Three Coulomb attractions of strengths 3, 2 and 1 between masses 1, 4 and 6

In the 3D continuum (ħ = 1), three particles with masses 1, 4 and 6 have
H = p₁²/2 + p₂²/8 + p₃²/12 − 3/r₁₂ − 2/r₁₃ − 1/r₂₃.
E is the bottom of the spectrum at zero total momentum.

Final and intermediate bounds are rounded outwards (lower ones down, upper ones up), with their coefficients rounded in the safe direction and the minima after the result to the nearest. Gaps come from the printed bounds.

1. Pairs. If the momentum k is conjugate to a separation r, then ak² − g/r is a hydrogen atom, so at least −g²/(4a). A sum of such terms is at least the sum of their minima. If each particle splits its kinetic energy equally among its pairs, they get a = 5/16, 7/24, 5/48, and E ≥ −(9/(5/16) + 4/(7/24) + 1/(5/48))/4 = −456/35 ≥ −13.029.

2. Pairs at zero total momentum. Each of these momenta is conjugate to its pair's separation, and is squared using p₁ + p₂ + p₃ = 0:
k₁₂ = 0.7p₁ − 0.3p₂, k₁₂² = 0.7p₁² + 0.3p₂² − 0.21p₃²
k₁₃ = 2p₁/3 − p₃/3, k₁₃² = 2p₁²/3 − 2p₂²/9 + p₃²/3
k₂₃ = 0.4p₂ − 0.6p₃, k₂₃² = −0.24p₁² + 0.4p₂² + 0.6p₃²
The kinetic energy is at least 0.467k₁₂² + 0.306k₁₃² + 0.132k₂₃², term by term:
p₁²: 0.7·0.467 + (2/3)·0.306 − 0.24·0.132 ≤ 1/2
p₂²: 0.3·0.467 − (2/9)·0.306 + 0.4·0.132 ≤ 1/8
p₃²: −0.21·0.467 + (1/3)·0.306 + 0.6·0.132 ≤ 1/12
So E ≥ −(9/0.467 + 4/0.306 + 1/0.132)/4 ≥ −9.980.

3. Local energy. The positive ψ = exp(−2.4r₁₂ − 12r₁₃/7 − 2.4r₂₃) cancels every 1/r, and by Barta's inequality E is at least the least value of
Hψ/ψ = −3.6 − 12/7 − 1.2 − (144/35)·cos θ₁ − 1.44·cos θ₂ − (24/35)·cos θ₃,
where θᵢ is the triangle's angle at i. With unit vectors eᵢ along the opposite sides, taken round the triangle, Σ wᵢ cos θᵢ = w₁w₂w₃(Σ 1/wᵢ² − |Σ eᵢ/wᵢ|²)/2. Here that vector's length is at least 35/24 − 35/144 − 25/36 ≥ 0, so the cosine terms are largest on a line with particle 3 in the middle, where they give 144/35 + 1.44 − 24/35 = 852/175. So E ≥ −11.383.

4. A trial state. Any state's mean energy bounds E from above. Put r₁₂ = x + y, r₁₃ = x + z, r₂₃ = y + z, with volume r₁₂r₁₃r₂₃ dx dy dz. For the weight exp(−αx − βy − γz), let Π = αβγ. In units of 1/Π³, the overlap (the integral of 1) is 2(α + β + γ)(αβ + αγ + βγ) − 4Π, and the integral of 1/r₁₂ is 2α²β² + (α + β + γ)Π. By parts, ψ = e^(−F) has ⟨p²⟩ = ⟨∇²F⟩/2. Take ψ = exp(−2r₁₂ − 3r₁₃/2 − 3r₂₃).
ψ² has (α, β, γ) = (7, 10, 9), Π = 630 and overlap 2·26·223 − 4·630 = 9076. 1/r₁₂ gives 2·70² + 16380 = 26180, 1/r₁₃ gives 2·63² + 16380 = 24318 and 1/r₂₃ gives 2·90² + 16380 = 32580.
Then p₁² gives 2·26180 + (3/2)·24318 = 88837, p₂² gives 2·26180 + 3·32580 = 150100 and p₃² gives (3/2)·24318 + 3·32580 = 134217. The kinetic energy is (1/2)·88837 + (1/8)·150100 + (1/12)·134217 = 297463/4 and the net attraction is 3·26180 + 2·24318 + 32580 = 159756.
Multiplying the exponents by λ gives ⟨H⟩ ≤ 8.1937λ² − 17.602λ. At λ ≈ 1.074, E ≤ −17.602²/(4·8.1937) ≤ −9.453.

Result: −9.980 ≤ E ≤ −9.453. Relative to the trial state's total binding, 9.453, the gaps are 37.8% (equal shares), 5.6% (tuned shares) and 20.4% (local energy). A large basis gives −9.496 (uncertified), 0.484 above the lower bound and 0.043 below the upper.

In the trial state at λ = 1.074, ⟨p₁²⟩ ≈ 11.290, ⟨p₂²⟩ ≈ 19.076 and ⟨p₃²⟩ ≈ 17.058. The pair terms of step 2 then average:
12: 0.467·10.044 − 3·3.0980 ≈ −4.603, against the minimum −4.818
13: 0.306·8.9736 − 2·2.8776 ≈ −3.009, against the minimum −3.268
23: 0.132·15.156 − 3.8553 ≈ −1.855, against the minimum −1.894

Second case. Three particles with masses 1, 4 and 6 have
H = p₁²/2 + p₂²/8 + p₃²/12 − 3/r₁₂ − 3/r₁₃ − 2/r₂₃.

1. Pairs. If each particle splits its kinetic energy equally among its pairs, they get a = 5/16, 7/24, 5/48, and E ≥ −(9/(5/16) + 9/(7/24) + 4/(5/48))/4 = −858/35 ≥ −24.52.

2. Pairs at zero total momentum.
k₁₂ = 3p₁/4 − p₂/4, k₁₂² = 3p₁²/4 + p₂²/4 − 3p₃²/16
k₁₃ = 0.77p₁ − 0.23p₃, k₁₃² = 0.77p₁² − 0.1771p₂² + 0.23p₃²
k₂₃ = 0.6p₂ − 0.4p₃, k₂₃² = −0.24p₁² + 0.6p₂² + 0.4p₃²
The kinetic energy is at least 0.352k₁₂² + 0.358k₁₃² + 0.167k₂₃², term by term:
p₁²: (3/4)·0.352 + 0.77·0.358 − 0.24·0.167 ≤ 1/2
p₂²: (1/4)·0.352 − 0.1771·0.358 + 0.6·0.167 ≤ 1/8
p₃²: −(3/16)·0.352 + 0.23·0.358 + 0.4·0.167 ≤ 1/12
So E ≥ −(9/0.352 + 9/0.358 + 4/0.167)/4 ≥ −18.67.

3. Local energy. The positive ψ = exp(−2.4r₁₂ − 18r₁₃/7 − 4.8r₂₃) cancels every 1/r, and by Barta's inequality E is at least the least value of
Hψ/ψ = −3.6 − 27/7 − 4.8 − (216/35)·cos θ₁ − 2.88·cos θ₂ − (72/35)·cos θ₃,
where θᵢ is the triangle's angle at i. Dropping the square leaves ((216/35)·2.88/(72/35) + (216/35)·(72/35)/2.88 + 2.88·(72/35)/(216/35))/2 = 1716/245. So E ≥ −19.27.

4. A trial state. Take ψ = exp(−3r₁₂/2 − 2r₁₃ − 4r₂₃).
ψ² has (α, β, γ) = (7, 11, 12), Π = 924 and overlap 2·30·293 − 4·924 = 13884. 1/r₁₂ gives 2·77² + 27720 = 39578, 1/r₁₃ gives 2·84² + 27720 = 41832 and 1/r₂₃ gives 2·132² + 27720 = 62568.
Then p₁² gives (3/2)·39578 + 2·41832 = 143031, p₂² gives (3/2)·39578 + 4·62568 = 309639 and p₃² gives 2·41832 + 4·62568 = 333936. The kinetic energy is (1/2)·143031 + (1/8)·309639 + (1/12)·333936 = 1104387/8 and the net attraction is 3·39578 + 3·41832 + 2·62568 = 369366.
Multiplying the exponents by λ gives ⟨H⟩ ≤ 9.9430λ² − 26.603λ. At λ ≈ 1.338, E ≤ −26.603²/(4·9.9430) ≤ −17.79.

Result: −18.67 ≤ E ≤ −17.79. Relative to the trial state's total binding, 17.79, the gaps are 37.8% (equal shares), 4.9% (tuned shares) and 8.3% (local energy). A large basis gives −17.83 (uncertified).

In the trial state at λ = 1.338, ⟨p₁²⟩ ≈ 18.443, ⟨p₂²⟩ ≈ 39.926 and ⟨p₃²⟩ ≈ 43.059. The pair terms of step 2 then average:
12: 0.352·15.740 − 3·3.8141 ≈ −5.90, against the minimum −6.39
13: 0.358·17.034 − 3·4.0313 ≈ −6.00, against the minimum −6.28
23: 0.167·36.753 − 2·6.0297 ≈ −5.92, against the minimum −5.99

Third case. Three particles with masses 1, 4 and 6 have
H = p₁²/2 + p₂²/8 + p₃²/12 − 3/r₁₂ − 3/r₁₃ − 4/r₂₃.

1. Pairs. If each particle splits its kinetic energy equally among its pairs, they get a = 5/16, 7/24, 5/48, and E ≥ −(9/(5/16) + 9/(7/24) + 16/(5/48))/4 = −1866/35 ≥ −53.32.

2. Pairs at zero total momentum.
k₁₂ = 7p₁/8 − p₂/8, k₁₂² = 7p₁²/8 + p₂²/8 − 7p₃²/64
k₁₃ = 0.9p₁ − p₃/10, k₁₃² = 0.9p₁² − 0.09p₂² + p₃²/10
k₂₃ = 0.57p₂ − 0.43p₃, k₂₃² = −0.2451p₁² + 0.57p₂² + 0.43p₃²
The kinetic energy is at least 0.309k₁₂² + 0.309k₁₃² + 0.2k₂₃², term by term:
p₁²: (7/8)·0.309 + 0.9·0.309 − 0.2451·0.2 ≤ 1/2
p₂²: (1/8)·0.309 − 0.09·0.309 + 0.57·0.2 ≤ 1/8
p₃²: −(7/64)·0.309 + 0.1·0.309 + 0.43·0.2 ≤ 1/12
So E ≥ −(2·9/0.309 + 16/0.2)/4 = −3560/103 ≥ −34.57.

3. Local energy. The positive ψ = exp(−2.4r₁₂ − 18r₁₃/7 − 9.6r₂₃) cancels every 1/r, and by Barta's inequality E is at least the least value of
Hψ/ψ = −3.6 − 27/7 − 19.2 − (216/35)·cos θ₁ − 5.76·cos θ₂ − (144/35)·cos θ₃,
where θᵢ is the triangle's angle at i. Dropping the square leaves ((216/35)·5.76/(144/35) + (216/35)·(144/35)/5.76 + 5.76·(144/35)/(216/35))/2 = 10344/1225. So E ≥ −35.11.

4. A trial state. Take ψ = exp(−3r₁₂/2 − 2r₁₃ − 13r₂₃/2).
ψ² has (α, β, γ) = (7, 16, 17), Π = 1904 and overlap 2·40·503 − 4·1904 = 32624. 1/r₁₂ gives 2·112² + 76160 = 101248, 1/r₁₃ gives 2·119² + 76160 = 104482 and 1/r₂₃ gives 2·272² + 76160 = 224128.
Then p₁² gives (3/2)·101248 + 2·104482 = 360836, p₂² gives (3/2)·101248 + (13/2)·224128 = 1608704 and p₃² gives 2·104482 + (13/2)·224128 = 1665796. The kinetic energy is (1/2)·360836 + (1/8)·1608704 + (1/12)·1665796 = 1560967/3 and the net attraction is 3·101248 + 3·104482 + 4·224128 = 1513702.
Multiplying the exponents by λ gives ⟨H⟩ ≤ 15.950λ² − 46.398λ. At λ ≈ 1.454, E ≤ −46.398²/(4·15.950) ≤ −33.74.

Result: −34.57 ≤ E ≤ −33.74. Relative to the trial state's total binding, 33.74, the gaps are 58.0% (equal shares), 2.5% (tuned shares) and 4.1% (local energy). A large basis gives −33.76 (uncertified).

In the trial state at λ = 1.454, ⟨p₁²⟩ ≈ 23.383, ⟨p₂²⟩ ≈ 104.25 and ⟨p₃²⟩ ≈ 107.95. The pair terms of step 2 then average:
12: 0.309·21.684 − 3·4.5125 ≈ −6.84, against the minimum −7.28
13: 0.309·22.457 − 3·4.6566 ≈ −7.03, against the minimum −7.28
23: 0.2·100.11 − 4·9.9890 ≈ −19.93, against the minimum −20.00